The ¹F terms of i²⁰ with Coulomb repulsion on a sphere: a test of Hund's first rule by pair counting

20 electrons occupy the 26 states of one l = 6 shell, without spin–orbit coupling. With n_λ the number of pairs of orbital angular momentum λ,
H = 100 n₀ + 28 n₁ + 29 n₂ + 6 n₃ + 8 n₄ − 6 n₅ − 2 n₆ − 12 n₇ − 6 n₈ − 14 n₉ − 4 n₁₀ − 11 n₁₁ + 22 n₁₂,
scaled and rounded from Coulomb repulsion on a sphere's surface, less its monopole part. Bound E, the lowest of the 39 ¹F terms, and compare it with the term that Hund's rules pick.

Bounds are rounded outwards (lower ones down, upper ones up), the certificate's collected terms down, and the distance to Hund's term up. Gaps and percentages come from the printed numbers.

Hund's term ⁷(L = 21) occurs once and contains the determinant with m = 6, …, −6 up and m = 6, 5, 4, 3, 2, 1, 0 down. That has n₀ = 7/13, n₁ = 63/13, n₂ = 35/13, n₃ ≈ 11.65, n₄ = 63/13, n₅ ≈ 18.88, n₆ = 7, n₇ ≈ 26.59, n₈ = 119/13, n₉ ≈ 34.90, n₁₀ = 147/13, n₁₁ ≈ 44.14 and n₁₂ = 175/13, so, from the unrounded numbers, E(⁷(L = 21)) ≈ −848.15.

Minimizing ⟨H⟩ over mean n_λ ≥ 0, under conditions that every state obeys, bounds E from below. Of the 190 pairs, spin 0 makes Y = n₁ + n₃ + n₅ + n₇ + n₉ + n₁₁ = S(S + 1)/2 + 3·20·18/8 = 135 triplets. L = 3 fixes X = 2 n₁ + 6 n₂ + 12 n₃ + 20 n₄ + 30 n₅ + 42 n₆ + 56 n₇ + 72 n₈ + 90 n₉ + 110 n₁₀ + 132 n₁₁ + 156 n₁₂ at 12 + 20·18·42 = 15132. So E ≥ −2162.5, at n₇ = 489/17, n₈ = 55 and n₉ ≈ 106.24. The squares of the charge and spin multipoles of rank k ≤ 12 can't be negative: G_k = 20 + 2 Σ R_k n_λ ≥ 0 and G′_k = 60 + 2 (Σ_(λ odd) − 3 Σ_(λ even)) R_k n_λ ≥ 0, with the 6j symbol R_k = 13(−1)^λ{6 6 λ; 6 6 k}. The six holes form pairs too. In a channel of w = 2λ + 1 (singlet) or 3(2λ + 1) (triplet) states, reordering the operators counts h_λ = n_λ + w(1 − 2·20/26) ≥ 0 of them, so n₀ ≥ 7/13, n₁ ≥ 63/13, n₂ ≥ 35/13, n₃ ≥ 147/13, n₄ ≥ 63/13, n₅ ≥ 231/13, n₆ ≥ 7, n₇ ≥ 315/13, n₈ ≥ 119/13, n₉ ≥ 399/13, n₁₀ ≥ 147/13, n₁₁ ≥ 483/13 and n₁₂ ≥ 175/13. With v particles unpaired (the seniority), the quasi-spin Casimir gives n₀ = (20 − v)(8 − v)/52. The levels divide into 3 with v = 4 and 36 with v = 6, so n₀ ≤ 16/13.

Each step imposes the violated condition that raises the bound most. Only the closest runners-up are named, and bounds come from the unrounded minima.
1. G₂ = 20 + (770 n₀ + 715 n₁ + 609 n₂ + 460 n₃ + 280 n₄ + 85 n₅ − 105 n₆ − 266 n₇ − 370 n₈ − 385 n₉ − 275 n₁₀ + 484 n₁₂)/385 is −159 there. Imposing G₂ ≥ 0 gives E ≥ −1437.4, at n₅ ≈ 35.22, n₆ = 55, n₇ ≈ 18.49 and n₁₁ ≈ 81.29. In its place, n₁₂ ≥ 175/13 would give −1719.1, G′₉ (which was −93) would give −1951.0 and n₁₁ ≥ 483/13 would give −1959.3.
2. G₄ = 20 + (47124 n₀ + 35904 n₁ + 17136 n₂ − 2907 n₃ − 17297 n₄ − 20880 n₅ − 12600 n₆ + 3066 n₇ + 16542 n₈ + 16632 n₉ − 1584 n₁₀ − 22869 n₁₁ + 9801 n₁₂)/23562 is −117 there. Imposing G₄ ≥ 0 gives E ≥ −1105.5, at n₃ ≈ 43.95, n₅ ≈ 4.94, n₈ = 55, n₉ ≈ 20.74 and n₁₁ ≈ 65.38. In its place, n₁₂ ≥ 175/13 would give −1171.2, G′₁₁ (which was −37) would give −1294.6 and n₁ ≥ 63/13 would give −1321.5.
3. G₆ = 20 + (14212 n₀ + 7106 n₁ − 1938 n₂ − 6460 n₃ − 3800 n₄ + 2451 n₅ + 5253 n₆ + 1086 n₇ − 4710 n₈ − 2365 n₉ + 5797 n₁₀ − 2904 n₁₁ + 484 n₁₂)/7106 is −88.3 there. Imposing G₆ ≥ 0 gives E ≥ −928.9, at n₁ ≈ 5.51, n₃ ≈ 38.75, n₆ ≈ 20.88, n₉ ≈ 46.47, n₁₀ ≈ 34.12 and n₁₁ ≈ 44.27. In its place, n₁₂ ≥ 175/13 would give −966.8.
4. Imposing n₀ ≥ 7/13 gives E ≥ −898.1, at n₀ = 7/13, n₁ ≈ 4.98, n₃ ≈ 38.52, n₆ ≈ 21.22, n₉ ≈ 46.81, n₁₀ ≈ 33.24 and n₁₁ ≈ 44.69. In its place, G′₆ (which was −133) would give −907.6.
5. G′₆ = 60 − (42636 n₀ − 7106 n₁ − 5814 n₂ + 6460 n₃ − 11400 n₄ − 2451 n₅ + 15759 n₆ − 1086 n₇ − 14130 n₈ + 2365 n₉ + 17391 n₁₀ + 2904 n₁₁ + 1452 n₁₂)/7106 is −136 there. Imposing G′₆ ≥ 0 gives E ≥ −875.5, at n₀ = 7/13, n₁ ≈ 16.43, n₃ ≈ 11.14, n₅ ≈ 6.46, n₆ ≈ 32.11, n₈ ≈ 22.35, n₉ ≈ 36.08 and n₁₁ ≈ 64.90. In its place, n₅ ≥ 231/13 would give −879.5.
6. G₁₂ ≈ 20 + 2 n₀ − 1.7143 n₁ + 1.2571 n₂ − 0.7857 n₃ + 0.416 n₄ − 0.1849 n₅ + 0.0681 n₆ − 0.0204 n₇ + 0.0049 n₈ − 0.0009 n₉ + 0.0001 n₁₀ − 1×10⁻⁵ n₁₁ + 4×10⁻⁷ n₁₂ is −14.8 there. Imposing G₁₂ ≥ 0 gives E ≥ −851.8, at n₀ = 7/13, n₁ ≈ 16.25, n₂ ≈ 0.450, n₃ ≈ 3.58, n₄ ≈ 16.77, n₆ ≈ 30.45, n₈ ≈ 6.79, n₉ ≈ 53.61 and n₁₁ ≈ 61.56. In its place, n₁₂ ≥ 175/13 would give −853.8.
7. G′₃ = 60 + (924 n₀ − 264 n₁ + 552 n₂ − 83 n₃ − 57 n₄ + 100 n₅ − 420 n₆ + 126 n₇ − 174 n₈ − 44 n₉ + 396 n₁₀ − 121 n₁₁ − 363 n₁₂)/154 is −126 there. Imposing G′₃ ≥ 0 gives E ≥ −841.4, at n₀ = 7/13, n₁ ≈ 1.03, n₃ ≈ 24.14, n₆ ≈ 12.80, n₇ ≈ 63.16, n₈ ≈ 14.83, n₉ ≈ 4.48, n₁₀ ≈ 9.98, n₁₁ ≈ 42.19 and n₁₂ ≈ 16.84. In its place, n₁₀ ≥ 147/13 would give −843.1.
8. Imposing n₄ ≥ 63/13 gives E ≥ −840.5, at n₀ = 7/13, n₁ ≈ 3.74, n₃ ≈ 20.99, n₄ = 63/13, n₆ ≈ 12.30, n₇ ≈ 52.37, n₈ ≈ 12.35, n₉ ≈ 13.13, n₁₀ ≈ 11.91, n₁₁ ≈ 44.76 and n₁₂ ≈ 13.06. In its place, n₉ ≥ 399/13 would give −840.5.
9. Imposing n₅ ≥ 231/13 gives E ≥ −839.8, at n₀ = 7/13, n₁ ≈ 3.22, n₃ ≈ 18.48, n₄ = 63/13, n₅ = 231/13, n₆ ≈ 10.35, n₇ ≈ 25.12, n₈ ≈ 12.31, n₉ ≈ 31.58, n₁₀ ≈ 13.63, n₁₁ ≈ 38.83 and n₁₂ ≈ 13.32. In its place, n₉ ≥ 399/13 would give −839.9.
10. Imposing n₂ ≥ 35/13 gives E ≥ −839.5, at n₀ = 7/13, n₁ ≈ 7.05, n₂ = 35/13, n₃ ≈ 14.89, n₄ = 63/13, n₅ = 231/13, n₆ ≈ 11.74, n₇ ≈ 11.55, n₈ ≈ 13.65, n₉ ≈ 37.03, n₁₀ ≈ 14.91, n₁₁ ≈ 46.71 and n₁₂ ≈ 6.61. In its place, n₁₂ ≥ 175/13 would give −839.7.
11. Imposing n₁₂ ≥ 175/13 gives E ≥ −830.3, at n₀ = 7/13, n₁ ≈ 2.27, n₂ = 35/13, n₃ ≈ 15.83, n₄ = 63/13, n₅ = 231/13, n₆ ≈ 12.47, n₇ ≈ 24.68, n₈ ≈ 10.15, n₉ ≈ 34.88, n₁₀ ≈ 10.84, n₁₁ ≈ 39.57 and n₁₂ = 175/13. In its place, n₇ ≥ 315/13 would give −832.1.
12. Imposing n₁ ≥ 63/13 gives E ≥ −818.2, at n₀ = 7/13, n₁ = 63/13, n₂ = 35/13, n₃ ≈ 10.38, n₄ = 63/13, n₅ = 231/13, n₆ ≈ 8.25, n₇ ≈ 36.01, n₈ ≈ 18.28, n₉ ≈ 21.46, n₁₀ ≈ 6.93, n₁₁ ≈ 44.54 and n₁₂ = 175/13. In its place, G₈ (which was −2.2) would give −830.0.
13. Imposing n₃ ≥ 147/13 gives E ≥ −807.3, at n₀ = 7/13, n₁ = 63/13, n₂ = 35/13, n₃ = 147/13, n₄ = 63/13, n₅ = 231/13, n₆ ≈ 8.63, n₇ ≈ 32.76, n₈ ≈ 16.91, n₉ ≈ 25.32, n₁₀ ≈ 7.92, n₁₁ ≈ 43.00 and n₁₂ = 175/13. In its place, n₁₀ ≥ 147/13 would give −810.9.
14. G₅ = 20 − (5236 n₀ + 3366 n₁ + 578 n₂ − 1700 n₃ − 2320 n₄ − 1107 n₅ + 903 n₆ + 1974 n₇ + 930 n₈ − 1375 n₉ − 1749 n₁₀ + 1936 n₁₁ − 484 n₁₂)/2618 is −13.2 there. Imposing G₅ ≥ 0 gives E ≥ −799.0, at n₀ = 7/13, n₁ = 63/13, n₂ = 35/13, n₃ = 147/13, n₄ = 63/13, n₅ ≈ 21.39, n₆ ≈ 8.39, n₇ ≈ 25.07, n₈ ≈ 16.17, n₉ ≈ 31.51, n₁₀ ≈ 8.91, n₁₁ ≈ 40.88 and n₁₂ = 175/13. In its place, n₉ ≥ 399/13 would give −800.8.
15. Imposing n₁₀ ≥ 147/13 gives E ≥ −797.8, at n₀ = 7/13, n₁ = 63/13, n₂ = 35/13, n₃ = 147/13, n₄ = 63/13, n₅ ≈ 17.79, n₆ ≈ 13.81, n₇ ≈ 28.21, n₈ ≈ 8.34, n₉ ≈ 32.87, n₁₀ = 147/13, n₁₁ ≈ 39.98 and n₁₂ = 175/13. In its place, G′₄ (which was −1.2) would give −799.0.
16. Imposing n₈ ≥ 119/13 gives E ≥ −797.4, at n₀ = 7/13, n₁ = 63/13, n₂ = 35/13, n₃ = 147/13, n₄ = 63/13, n₅ ≈ 18.24, n₆ = 13, n₇ ≈ 28.15, n₈ = 119/13, n₉ ≈ 32.46, n₁₀ = 147/13, n₁₁ ≈ 40.00 and n₁₂ = 175/13. In its place, G₈ (which was −1.2) would give −797.5.
Now all 37 hold. For a certificate, subtract the conditions with rounded multipliers, collect terms, and give all 190 pairs the lowest coefficient:
H ≥ H − 5.0025 G₂ − 90.108 h₀ − 3.6604 h₄ − 20.493 h₂ − 19.774 h₁₂ − 25.772 h₁ − 6.4292 h₃ − 0.50684 G₅ − 1.8997 h₁₀ − 0.42097 h₈ + 7.2469 (Y − 135) + 0.032416 (X − 15132)
≥ −968.4876 + 0.9006 n₀ + 0.9010 n₁ + 0.9003 n₂ + 0.9005 n₃ + 0.9005 n₄ + 0.9006 n₅ + 0.9006 n₆ + 0.9006 n₇ + 0.9006 n₈ + 0.9006 n₉ + 0.9006 n₁₀ + 0.9006 n₁₁ + 0.9003 n₁₂
≥ −968.4876 + 190·0.9003 ≥ −797.5. The unrounded certificate, which isn't printed, proves the stronger −797.4.

The best ¹F vector in 3,580 determinants, with n_λ ≈ 0.54, 4.98, 2.88, 12.09, 5.62, 19.62, 8.72, 26.16, 11.65, 32.64, 12.11, 39.52, 13.48, gives E ≤ −768.1. Its excess of 29.4 over −797.5 comes from the certificate's terms (multiplier times value in the unrounded state), led by 5.0025·1.75 for G₂ (30%), 6.4292·0.785 for h₃ (17%), 20.493·0.191 for h₂ (13%), 25.772·0.130 for h₁ (11%) and 3.6604·0.770 for h₄ (10%). The linear program (10 ms) leaves a gap of 37% of 80.1, that vector's distance to ⁷(L = 21). For O cubic in the fermion operators, O†O + OO† ≥ 0 has no three-body part. These T1 and T2 conditions (0.3 s) raise the bound to −784.8 (gap 21%).
So 63.3 ≤ E − E(⁷(L = 21)) ≤ 80.1, with the lower bound from the run with T1 and T2, whose own certificate isn't printed. The ¹F terms obey Hund's first rule, as is proved from step 7 on.

Lower and upper bounds on the lowest term of each of these types, measured from ⁷(L = 21):
term | how many | linear program | + T1, T2 | at most
¹S | 16 | 51.1 | 63.8 | 79.6
¹P | 13 | 51.0 | 63.8 | 89.5
¹D | 40 | 50.9 | 63.6 | 82.3
¹F | 39 | 50.7 | 63.3 | 80.1
¹G | 63 | 50.4 | 63.0 | 77.9
¹H | 56 | 50.1 | 62.6 | 81.9
¹I | 79 | 49.7 | 62.1 | 75.5
¹K | 69 | 49.3 | 61.6 | 74.6
¹L | 84 | 48.7 | 60.9 | 75.0